Four charged spinless bosons on a sphere

Four charged spinless bosons move on a continuous sphere of radius R = 2 bohr. In units of R and ħ²/mR², and with angular momenta l, H = Σ½lᵢ² + ΣV over six pairs, with V = 2/r along the chord r. E is the lowest level of symmetry Sᵉ.

Bounds are rounded outwards (lower ones down, upper ones up); a tiny safety margin can shift even round values. Gaps come from the printed numbers.

Shells l = 0, 1, 2, 3, … have energies 0, 1, 3, 6, … This symmetry first occurs in the configuration s⁴, and has 1, 1, 1, 1, 1, 2, 2, … multiplets at kinetic energies 0, 2, 4, 5, 6, 8, 9, … So r ≤ 2 gives E ≥ 0 + 6 × 1 = 6.

In Legendre polynomials 1/r = ΣPₖ and r = 4/3 − (4/5)P₁ − (4/21)P₂ − … By exchange symmetry and angular momentum J, that state and the first of some other symmetries have these numbers of pairs.
pair | J | ⟨1/r⟩ = ⟨P₀⟩ + ⟨P₁⟩ + … | ⟨r⟩ | Sᵉ | P° | Dᵉ | F°
s², symmetric | 0 | 1 | 4/3 | 6 | 3 | 1 | 0
sp, symmetric | 1 | 1 + 1/3 = 4/3 | 16/15 | 0 | 3 | 4 | 3
p², symmetric | 2 | 1 + 0 + 1/25 = 26/25 | 232/175 | 0 | 0 | 1 | 3
For Sᵉ, first order is 0 + 2 × (6.0000), so E ≤ 12.001. Bazley's V ≥ Π(ΠV⁻¹Π)⁻¹Π, with Π projecting on this configuration, puts 1/⟨r⟩ for ⟨1/r⟩, giving 0 + 2 × (4.5000) ≈ 9.000, but the untouched levels start at 2, so only that much is proved.

Projecting V + c on all products under a kinetic cut leaves the others above cut − 6c. For example 1/(V + 3.6) ≈ 0.189 − 0.0455P₁ − 0.0283P₂ − 0.0193P₃ − … Against Rayleigh–Ritz there, relative to the Coulomb shift 10.0:
cut | multiplets | c | lower | upper | gap | time
4 | 2 | 0 | 4.000 | 10.801 | 68% | 5 ms
8 | 5 | 0 | 8.000 | 10.206 | 22% | 20 ms
14 | 14 | 0.6 | 9.851 | 10.034 | 1.8% | 70 ms
22 | 29 | 2 | 9.894 | 10.008 | 1.1% | 0.22 s
32 | 59 | 3.6 | 9.916 | 9.997 | 0.81% | 1.7 s
At the last cut c = 0 would give 9.894. Altogether 9.916 ≤ E ≤ 9.997. In the trial state's main configurations, the projected (and trial) state has weight 0.747 (0.728) in s⁴, 0.186 (0.191) in s²p², 0.032 (0.038) in sp²d, 0.018 (0.022) in s²d² and 0.007 (0.007) in p⁴, and its pairs average P₁ ≈ −0.176 (−0.180), P₂ ≈ −0.047 (−0.052) and P₃ ≈ −0.005 (−0.007).

The same method encloses those other symmetries' lowest levels.
symmetry | first in | first order | lowest level | against E
P° | s³p | 1 + 2 × (3.0000 + 4.0000) ≈ 15.000 | [12.01, 12.18] | 2.013 to 2.264 above
Dᵉ | s²p² | 2 + 2 × (1.0000 + 5.3333 + 1.0400) ≈ 16.747 | [12.77, 12.93] | 2.773 to 3.014 above
F° | sp³ | 3 + 2 × (4.0000 + 3.1200) ≈ 17.240 | [13.46, 13.57] | 3.463 to 3.654 above